Euler–Rayleigh sums for a confined well in three dimensions

(a) A particle in three dimensions is kept in r < 1, with ∂ψ/∂n = −ψ at r = 1. It has H = p² − λv, with ħ = 1 and v = 1 + 3r². Enclose the coupling λ₁ above which it has a negative level with angular momentum ℓ = 1. Also bound the next such coupling λ₂ with the same symmetry.
(b) As in (a), with v = 1 + 3r³.
(c) As in (a), with v = 1 + 3r⁴.

Bounds are rounded outwards (lower ones down, upper ones up). Gaps and percentages come from the rounded numbers as printed.

(a) Writing ψ = rYf(r), with Y a spherical harmonic, makes f a radial function in 5 dimensions, with ∇²f = f″ + 4f′/r and weight r⁴. The wall sets f′(1) = −2f(1). The regular solution of −∇²f = λvf is Σ(−λ)ᵏfₖ, with f₀ = 1, and each rⁿ in vfₖ puts rⁿ⁺²/((n + 2)(n + 5)) into fₖ₊₁. With cₖ = fₖ(1) + fₖ′(1)/2, Σ(−λ)ᵏcₖ is entire of order ½ and equals Π(1 − λ/λⱼ). Newton's identities give sₖ = Σλⱼ⁻ᵏ, and sₖ^(−1/k) < λ₁ < sₖ₋₁/sₖ.

Order 1:
  f₁ = r²/10 + 3r⁴/28
  c₁ = 1/5 + 9/28 = 73/140
  s₁ = c₁ = 73/140
so λ₁ ≥ 1.917.

Order 2:
  f₂ = r⁴/280 + 19r⁶/2520 + 9r⁸/2464
  c₂ = 3/280 + 19/630 + 45/2464 = 6557/110880
  s₂ = c₁s₁ − 2c₂ = 5329/19600 − 6557/55440 = 74519/485100
so λ₁ ≥ 2.551 and λ₁ ≤ 3.395.

Order 3:
  f₃ = r⁶/15120 + 23r⁸/110880 + 971r¹⁰/4804800 + 3r¹²/49280
  c₃ = 1/3780 + 23/22176 + 971/800800 + 3/7040 = 36329/12355200
  s₃ = c₁s₂ − c₂s₁ + 3c₃ = 5439887/67914000 − 478661/15523200 + 36329/4118400 = 12820679/220720500
so λ₁ ≥ 2.5821 and λ₁ ≤ 2.6447.

So 2.5821 ≤ λ₁ ≤ 2.6447, a gap of 2.4% of λ₁ itself. Numerically (uncertified) λ₁ ≈ 2.58496. On the same scale the lower bounds 1.9170, 2.5510 and 2.5821 miss it by 26%, 1.3% and 0.11%, and the upper bounds 3.3950 and 2.6447 by 31% and 2.3%.

Removing the first term from s₂, which works best, gives λ₂ ≥ (74519/485100 − 1/2.6447²)^(−1/2) ≥ 9.6, against about 17.8 (uncertified).

(b) Order 1:
  f₁ = r²/10 + 3r⁵/40
  c₁ = 1/5 + 21/80 = 37/80
  s₁ = c₁ = 37/80
so λ₁ ≥ 2.162.

Order 2:
  f₂ = r⁴/280 + 3r⁷/560 + 9r¹⁰/5200
  c₂ = 3/280 + 27/1120 + 27/2600 = 3291/72800
  s₂ = c₁s₁ − 2c₂ = 1369/6400 − 3291/36400 = 71923/582400
so λ₁ ≥ 2.845 and λ₁ ≤ 3.746.

Order 3:
  f₃ = r⁶/15120 + r⁹/6720 + 9r¹²/91000 + r¹⁵/52000
  c₃ = 1/3780 + 11/13440 + 9/13000 + 17/104000 = 76217/39312000
  s₃ = c₁s₂ − c₂s₁ + 3c₃ = 2661151/46592000 − 121767/5824000 + 76217/13104000 = 17622079/419328000
so λ₁ ≥ 2.8762 and λ₁ ≤ 2.9387.

So 2.8762 ≤ λ₁ ≤ 2.9387, a gap of 2.2% of λ₁ itself. Numerically (uncertified) λ₁ ≈ 2.87892. On the same scale the lower bounds 2.1620, 2.8450 and 2.8762 miss it by 25%, 1.2% and 0.094%, and the upper bounds 3.7460 and 2.9387 by 30% and 2.1%.

Removing the first term from s₂, which works best, gives λ₂ ≥ (71923/582400 − 1/2.9387²)^(−1/2) ≥ 11.3, against about 21.1 (uncertified).

(c) Order 1:
  f₁ = r²/10 + r⁶/18
  c₁ = 1/5 + 2/9 = 19/45
  s₁ = c₁ = 19/45
so λ₁ ≥ 2.368.

Order 2:
  f₂ = r⁴/280 + 2r⁸/495 + r¹²/1080
  c₂ = 3/280 + 2/99 + 7/1080 = 311/8316
  s₂ = c₁s₁ − 2c₂ = 361/2025 − 311/4158 = 32269/311850
so λ₁ ≥ 3.108 and λ₁ ≤ 4.081.

Order 3:
  f₃ = r⁶/15120 + 409r¹⁰/3603600 + 31r¹⁴/565488 + r¹⁸/136080
  c₃ = 1/3780 + 409/600600 + 31/70686 + 1/13608 = 602729/413513100
  s₃ = c₁s₂ − c₂s₁ + 3c₃ = 613111/14033250 − 5909/374220 + 602729/137837700 = 50044048/1550674125
so λ₁ ≥ 3.1409 and λ₁ ≤ 3.2064.

So 3.1409 ≤ λ₁ ≤ 3.2064, a gap of 2.1% of λ₁ itself. Numerically (uncertified) λ₁ ≈ 3.14359. On the same scale the lower bounds 2.3680, 3.1080 and 3.1409 miss it by 25%, 1.1% and 0.086%, and the upper bounds 4.0810 and 3.2064 by 30% and 2.0%.

Removing the first term from s₂, which works best, gives λ₂ ≥ (32269/311850 − 1/3.2064²)^(−1/2) ≥ 12.6, against about 23.7 (uncertified).